Confining the equilibrium size of ¹A₁′ in two electrons on charges 1, 1/2, 1/2 and 1/2 (centred triangle)

Two electrons move in the continuum around fixed point charges: X(2), X(3) and X(4) form an equilateral triangle, at a distance R from X(1) at its centre. In atomic units Ĥ = h₁ + h₂ + 1/r₁₂ + C/R, with h = −∇²/2 − 1/r_X(1) − (1/2)/r_X(2) − (1/2)/r_X(3) − (1/2)/r_X(4). Here C/R is the centres' exact repulsion, so C is 3·(1/2)/1 + 3·(1/4)/1.732 ≈ 1.933. The point group is D3h, with X(1) at (0, 0, 0)R, X(2) at (1.00, 0, 0)R, X(3) at (−0.50, 0.87, 0)R and X(4) at (−0.50, −0.87, 0)R. E(R) is the lowest level in ¹A₁′ (totally symmetric). Where is its minimum, with the shape held fixed?

Bounds are rounded outwards (lower ones down, upper ones up), C is rounded down in the bound for small R, and each chord's constant term comes from its rounded slope. Gaps and percentages come from the printed numbers, and the gaps are rounded up.

At each size, h is replaced by certified lower bounds on its levels, and 1/r₁₂ by the smaller (Q r₁₂ Q)⁻¹ on a set Q of orbital pairs. That is Bazley's lower bound on E, and it also gives a ρ below the next level. A normalized ψ of K correlated Gaussians gives the upper bound λ, with residual r = (Ĥ − λ)ψ. For a shift c that makes Ĥ + c positive, (Ĥ − E)(Ĥ − ρ)/(Ĥ + c) ≥ 0. This weighted form of Temple's inequality puts E within the gap μ(ρ + c)/(ρ − λ) of λ, for a certified μ ≥ ⟨r|(Ĥ + c)⁻¹|r⟩, rounded up far enough to cover the rounding of λ. An uncertified scan with a small basis locates the well and guides the choice of sizes. At R = 1.74, where ρ = −0.453 and c = 3.19:

K | λ | weighted gap
8 | −0.9193 | 0.00599·2.737/0.4663 ≤ 0.0352
16 | −0.92152 | 0.000860·2.737/0.46852 ≤ 0.00503
32 | −0.921824 | 0.000119·2.737/0.468824 ≤ 0.000695
64 | −0.9218676 | 9.89×10⁻⁶·2.737/0.4688676 ≤ 0.0000578
128 | −0.92187067 | 9.07×10⁻⁷·2.737/0.46887067 ≤ 0.00000530

The well's lowest upper bound is U = −0.92187067, at R = 1.74. Other sizes, each with its own c, can do with fewer Gaussians where they lie well above that:

R | Bazley | ρ | K | λ | weighted gap | best lower bound L | seconds
0.9 | −0.7089 | 0.063 | 16 | −0.68208 | 0.000815·3.816/0.74508 ≤ 0.00418 | −0.68626 | 7.7
1.45 | −0.9281 | −0.370 | 32 | −0.908566 | 0.000106·2.997/0.538566 ≤ 0.000590 | −0.909156 | 8.7
1.65 | −0.9392 | −0.439 | 64 | −0.9208568 | 9.34×10⁻⁶·2.77/0.4818568 ≤ 0.0000537 | −0.9209105 | 16
1.713 | −0.9397 | −0.446 | 128 | −0.92179046 | 1.09×10⁻⁶·2.746/0.47579046 ≤ 0.00000630 | −0.92179676 | 51
1.73 | −0.9396 | −0.450 | 128 | −0.92186159 | 7.83×10⁻⁷·2.753/0.47186159 ≤ 0.00000457 | −0.92186616 | 69
1.74 | −0.9395 | −0.453 | 128 | −0.92187067 | 9.07×10⁻⁷·2.737/0.46887067 ≤ 0.00000530 | −0.92187597 | 62
1.748 | −0.9394 | −0.455 | 128 | −0.92186102 | 1.11×10⁻⁶·2.74/0.46686102 ≤ 0.00000652 | −0.92186754 | 60
1.765 | −0.9393 | −0.458 | 128 | −0.92179275 | 7.16×10⁻⁷·2.727/0.46379275 ≤ 0.00000421 | −0.92179696 | 58
1.83 | −0.9380 | −0.473 | 64 | −0.9209758 | 1.00×10⁻⁵·2.691/0.4479758 ≤ 0.0000601 | −0.9210359 | 19
2.05 | −0.9307 | −0.513 | 32 | −0.913288 | 0.000119·2.605/0.400288 ≤ 0.000775 | −0.914063 | 10
2.9 | −0.8713 | −0.590 | 32 | −0.85808 | 0.000155·2.464/0.26808 ≤ 0.00143 | −0.85951 | 10
6 | −0.7234 | −0.620 | 8 | −0.708 | 0.00622·2.538/0.088 ≤ 0.180 | −0.7234 | 6.7
13 | −0.6769 | −0.678 | 32 | −0.636 | no bound | −0.6769 | 15

Scaling lengths by R turns R²Ĥ into a kinetic energy plus R times a fixed potential, so R²E is concave and lies above its chords. Between sizes a and b, R²(E − U) is therefore at least its own chord less |U|(R − a)(b − R). Give each size with L > U the reach w = R√((L − U)/|U|), rounded down. By Cauchy–Schwarz, E stays above U between two sizes whose reaches add up to more than the step between them:

R | L − U | w | w + next w, against the step
0.9 | 0.23561067 | 0.454 | 0.624 > 0.55
1.45 | 0.01271467 | 0.17 | 0.2232 > 0.2
1.65 | 0.00096017 | 0.0532 | 0.0685 > 0.063
1.713 | 0.00007391 | 0.0153 | 0.01912 > 0.017
1.73 | 0.00000451 | 0.00382 | —
1.74 | −0.00000530 | no reach | —
1.748 | 0.00000313 | 0.00322 | 0.01892 > 0.017
1.765 | 0.00007371 | 0.0157 | 0.0707 > 0.065
1.83 | 0.00083477 | 0.055 | 0.243 > 0.22
2.05 | 0.00780767 | 0.188 | 0.942 > 0.85
2.9 | 0.06236067 | 0.754 | 3.534 > 3.1
6 | 0.19847067 | 2.78 | 9.48 > 7
13 | 0.24497067 | 6.7 | —

For small R, uniting the centres and dropping the electrons' repulsion (1s², charge 5/2) gives E ≥ −6.25 + 1.933/R, which is at least 0.19 up to R = 0.3. Its reach there is 0.329, and 0.783 > 0.6 joins it to R = 0.9. Over R ≤ 13, then, E is lowest between R = 1.73 and 1.748 (±0.52%), which proves a local minimum. The chords there, rounded down to R²E ≥ 2.78013976 − 3.20184566R and 2.79830186 − 3.21228365R, keep E above −0.9218796 and −0.9218776, so that minimum is in [−0.9218796, −0.92187067]. Reaching R = 13 from there costs at least 0.24497067. The minimum is between 0.29687067 and 0.2968796 below separated centres with one 1s electron on a charge 1 and one 1s electron on a charge 1/2 (−1/2 − 1/8 = −0.625), a depth known to ±0.0015%. Other ways of breaking up, or of changing shape, may lie lower. Bazley's bounds alone first exceed U at R = 0.9 and 2.9, going outwards.